Four neutrons in the 0i13/2 shell with a Gaussian force: bounds on the ground state

Four neutrons occupy one j = 13/2 orbit, a finite basis of 14 states, as in the simplest model of ¹⁸⁶Pb on a ¹⁸²Pb core. In MeV,
H = −2 n₀ − 1.74 n₂ − 1.31 n₄ − 0.91 n₆ − 0.63 n₈ − 0.43 n₁₀ − 0.24 n₁₂,
where n_J counts the pairs of angular momentum J = 0, 2, …, 12. The pair energies come, scaled and rounded, from an attraction ∝ exp(−r²/μ²) that acts only in even partial waves, with μ = 2 in units of the oscillator length. Bound E, the lowest of the 55 levels with any total spin I.

After allowing for any numerical error, bounds are rounded outwards (lower ones down, upper ones up), and the certificate's collected terms down. Gaps and percentages come from the printed numbers.

⟨H⟩ depends only on the mean n_J ≥ 0, so minimizing it under any conditions that every state obeys bounds E from below. There are 4·3/2 = 6 pairs, so E ≥ 6·(−2) = −12. That minimum has n₀ = 6.

The square of the rank-k multipole operator (k = 1, …, 13) can't be negative. Recoupled into pairs, it is G_k = 4 + 2 Σ R_k(J) n_J ≥ 0, with R_k(J) = −14{13/2 13/2 J; 13/2 13/2 k} (a 6j symbol). With v particles unpaired (the seniority), the quasi-spin Casimir gives n₀ = (4 − v)(12 − v)/28. The levels divide into 1 with v = 0, 6 with v = 2 and 48 with v = 4, so n₀ ≤ 12/7.

Of these 14 inequalities the minimum violates eight. Each step imposes the violated one that raises the bound most. Only the closest runners-up are named, and bounds come from the unrounded minima.
1. G₁ = 4 − (390 n₀ + 366 n₂ + 310 n₄ + 222 n₆ + 102 n₈ − 50 n₁₀ − 234 n₁₂)/195 is −8 there. Imposing G₁ ≥ 0 gives E ≥ −7.600, at n₀ = 7/2 and n₁₂ = 5/2. In its place, G₁₃ (which was −8.0) would give −8.478, G₃ (which was −8.0) would give −9.116 and G₅ (which was −8.0) would give −10.681.
2. G₃ = 4 − (48620 n₀ + 31603 n₂ + 2105 n₄ − 19994 n₆ − 16654 n₈ + 10725 n₁₀ + 17303 n₁₂)/24310 is −4.78 there. Imposing G₃ ≥ 0 gives E ≥ −6.411, at n₀ ≈ 2.09, n₆ ≈ 1.93 and n₁₂ ≈ 1.98. In its place, G₁₃ (which was −3.0) would give −6.602, G₅ (which was −5.0) would give −6.972 and n₀ ≤ 12/7 would give −7.243.
3. G₁₃ ≈ 4 − 2 n₀ − 1.3 n₂ − 0.4673 n₄ − 0.0885 n₆ − 0.008 n₈ − 0.0003 n₁₀ − 3×10⁻⁶ n₁₂ is −0.35 there. Imposing G₁₃ ≥ 0 gives E ≥ −6.378, at n₀ ≈ 1.684, n₄ ≈ 1.139, n₆ ≈ 1.126 and n₁₂ ≈ 2.051. In its place, G₅ (which was −1.7) would give −6.378.
4. G₇ = 4 − (1385670 n₀ − 330429 n₂ − 177745 n₄ + 409149 n₆ − 465201 n₈ + 488675 n₁₀ + 155727 n₁₂)/692835 is −0.202 there. Imposing G₇ ≥ 0 gives E ≥ −6.377, at n₀ ≈ 1.589, n₂ ≈ 0.2036, n₄ ≈ 0.9649, n₆ ≈ 1.196 and n₁₂ ≈ 2.047. In its place, G₁₁ (which was −0.040) would give −6.377.
5. G₅ = 4 − (184756 n₀ + 39083 n₂ − 81415 n₄ − 2886 n₆ + 64614 n₈ − 60159 n₁₀ + 73931 n₁₂)/92378 is −0.015 there. Imposing G₅ ≥ 0 gives E ≥ −6.376, at n₀ ≈ 1.59, n₂ ≈ 0.192, n₄ ≈ 0.983, n₆ ≈ 1.19 and n₁₂ ≈ 2.05.
Now all 14 hold, and G₁₃ is no longer tight. For a certificate, subtract the conditions with rounded multipliers, collect terms, and give all 6 pairs the lowest coefficient:
H ≥ H − 0.445 G₁ − 0.238 G₃ − 0.00809 G₇ − 0.0119 G₅
≥ −2.8120 − 0.5941 n₀ − 0.5942 n₂ − 0.5946 n₄ − 0.5948 n₆ − 0.5574 n₈ − 0.4412 n₁₀ − 0.5933 n₁₂
≥ −2.8120 − 6·0.5948 ≥ −6.381. The unrounded certificate, which isn't printed, proves the stronger −6.376.
Leaving out one group at a time, the linear program falls to −10.886 without the odd-rank G_k, and can spare seniority or the even-rank G_k.

Trial states in this sector bound E from above. The one of seniority 0, with n_J ≈ 1.71, 0.24, 0.43, 0.62, 0.81, 1.00, 1.19, gives E ≤ −6.193. The best vector in 55 determinants (10 ms), with n_J ≈ 1.60, 0.08, 1.04, 0.76, 0.43, 0.44, 1.65, gives E ≤ −6.248. The best vector's excess of 0.133 MeV over −6.381 comes from the certificate's terms (multiplier times value in the unrounded state), led by 0.1536·0.438 for n₁₀ (51%), 0.238·0.159 for G₃ (28%), 0.0374·0.435 for n₈ (12%) and 0.0119·0.364 for G₅ (3%). The other 6% is rounding and smaller terms.

For O of the form a†a†a† (T1) or a†a†a (T2), the three-body terms of O†O + OO† ≥ 0 cancel, which leaves 34 matrix conditions on the n_J, of size ≤ 7. Step 5 violates 17, above all T2 at rank 7/2. That one implies −70 n₀ + 21 n₂ + 104 n₄ + 40 n₆ + 39 n₈ + 118 n₁₀ − 50 n₁₂ ≥ 0, where step 5 has −60, and this cut alone gives −6.361. With all 34, a minimum (uncertified) has n_J ≈ 1.56, 0.04, 1.24, 0.78, 0.32, 0.25, 1.81.
conditions | E ≥ | gap | time
sum rules | −12.000 | 251% | <1 ms
linear program | −6.376 | 5.6% | 1 ms
+ T1 | −6.376 | 5.6% | 20 ms
+ T2 | −6.275 | 1.2% | 80 ms
Gaps to the upper bound are shares of the 2.288 MeV of binding below −3.960, the mean energy of all states. So −6.275 ≤ E ≤ −6.248 MeV, with the lower bound from the T2 row, whose own certificate isn't printed.

For neighbouring particle numbers, the two lower bounds and the upper one are:
neutrons | levels | linear program | + T1, T2 | E ≤
2 | 7 | −2.00 | −2.00 | −1.99
3 | 21 | −3.88 | −3.80 | −3.32
4 | 55 | −6.38 | −6.28 | −6.24
5 | 102 | −9.45 | −9.18 | −8.72
6 | 151 | −13.12 | −12.68 | −12.65
The second difference E(3) + E(5) − 2E(4) is therefore between −0.50 and 0.52 MeV. Its sign is left open.